Testing ten moments of five fermion modes

The c are fermion operators, and n = c†c. Does any state have these means?
  (a) ⟨n₃⟩ = 0.86, ⟨n₄⟩ = 0.46, ⟨n₅⟩ = 0.42, ⟨n₁n₃⟩ = 0.52, ⟨n₁n₄⟩ = 0.42, ⟨n₂n₅⟩ = 0.36, ⟨c†₃c₄⟩ = −0.02, ⟨n₁c†₃c₄⟩ = −0.1, ⟨c†₁c†₅c₃c₂⟩ = 0, ⟨c†₁c†₅c₄c₂⟩ = 0
  (b) ⟨n₃⟩ = 0.7, ⟨n₄⟩ = 0.8, ⟨n₅⟩ = 0.85, ⟨n₁n₃⟩ = 0.15, ⟨n₁n₄⟩ = 0.25, ⟨n₂n₅⟩ = 0.15, ⟨c†₃c₄⟩ = −0.05, ⟨n₁c†₃c₄⟩ = −0.1, ⟨c†₁c†₅c₃c₂⟩ = 0.1, ⟨c†₁c†₅c₄c₂⟩ = 0.05
  (c) ⟨n₃⟩ = 0.84, ⟨n₄⟩ = 0.3, ⟨n₅⟩ = 0.44, ⟨n₁n₃⟩ = 0.02, ⟨n₁n₄⟩ = 0.02, ⟨n₂n₅⟩ = 0.02, ⟨c†₃c₄⟩ = −0.06, ⟨n₁c†₃c₄⟩ = 0.02, ⟨c†₁c†₅c₃c₂⟩ = 0.08, ⟨c†₁c†₅c₄c₂⟩ = 0.02
  (d) ⟨n₃⟩ = 0.26, ⟨n₄⟩ = 0.64, ⟨n₅⟩ = 0.46, ⟨n₁n₃⟩ = 0.06, ⟨n₁n₄⟩ = 0.42, ⟨n₂n₅⟩ = 0.34, ⟨c†₃c₄⟩ = 0.04, ⟨n₁c†₃c₄⟩ = −0.06, ⟨c†₁c†₅c₃c₂⟩ = 0.12, ⟨c†₁c†₅c₄c₂⟩ = −0.14

(a) For A = x₁·c†₁c₃ + x₂·c†₁c₄ + x₃·c†₂c₅ with real x, every state has ⟨A†A⟩ = xᵀMx ≥ 0 (the G condition). Here Mᵢⱼ is the real part of ⟨Oᵢ†Oⱼ⟩, for the operators O in A. The given means are real, so the adjoint of each operator has the same mean:
  M₁₁ = ⟨n₃⟩ − ⟨n₁n₃⟩; M₁₂ = ⟨c†₃c₄⟩ − ⟨n₁c†₃c₄⟩; M₁₃ = −⟨c†₁c†₅c₃c₂⟩
  M₂₂ = ⟨n₄⟩ − ⟨n₁n₄⟩; M₂₃ = −⟨c†₁c†₅c₄c₂⟩
  M₃₃ = ⟨n₅⟩ − ⟨n₂n₅⟩
With the given numbers, M = [[0.34, 0.08, 0], [0.08, 0.04, 0], [0, 0, 0.06]]. No principal 2 × 2 minor is negative. Completing squares,
  50xᵀMx = 3x₃² + 2(2x₁ + x₂)² + 9x₁².

No square has a negative coefficient, which proves nothing by itself. But the means are those of 3|11100⟩ − 2|11010⟩ + |11001⟩ + 4|10110⟩ + |10101⟩ + |10011⟩ + 4|01101⟩ + |01011⟩ + |00111⟩ (created in the order of the modes), of squared norm 50.

(b) With the given numbers, M = [[0.55, 0.05, −0.1], [0.05, 0.55, −0.05], [−0.1, −0.05, 0.7]]. Completing squares,
  20xᵀMx = (1/11)(11x₁ + x₂ − 2x₃)² + (3/440)(40x₂ − 3x₃)² + (543/40)x₃².

The means pass, and are those of |11100⟩ + |11001⟩ + |10110⟩ + |10101⟩ − 2|10011⟩ + |01110⟩ + |01101⟩ + |01011⟩ + 3|00111⟩, of squared norm 20.

(c) With the given numbers, M = [[0.82, −0.08, −0.08], [−0.08, 0.28, −0.02], [−0.08, −0.02, 0.42]]. Completing squares,
  50xᵀMx = (1/14)(−4x₁ + 14x₂ − x₃)² + (1/217)(93x₁ − 10x₃)² + (1269/62)x₃².

The means pass, and are those of |10100⟩ + |10010⟩ + |10001⟩ + 4|01100⟩ + |01010⟩ + |01001⟩ + 3|00110⟩ + 4|00101⟩ − 2|00011⟩, of squared norm 50.

(d) With the given numbers, M = [[0.2, 0.1, −0.12], [0.1, 0.22, 0.14], [−0.12, 0.14, 0.12]]. Completing squares,
  50xᵀMx = (1/6)(−6x₁ + 7x₂ + 6x₃)² + 4(x₁ + 3x₂)² − (199/6)x₂².

The squared forms are independent, so a negative coefficient makes xᵀMx negative for some x, and no state has these means. For example, A = c†₁c₃ − c†₁c₄ + c†₂c₅ demands ⟨n₃⟩ + ⟨n₄⟩ + ⟨n₅⟩ − 2⟨c†₃c₄⟩ − ⟨n₁n₃⟩ − ⟨n₁n₄⟩ − ⟨n₂n₅⟩ + 2⟨n₁c†₃c₄⟩ − 2⟨c†₁c†₅c₃c₂⟩ + 2⟨c†₁c†₅c₄c₂⟩ ≥ 0, but 0.26 + 0.64 + 0.46 − 2·0.04 − 0.06 − 0.42 − 0.34 + 2·(−0.06) − 2·0.12 + 2·(−0.14) = −0.18.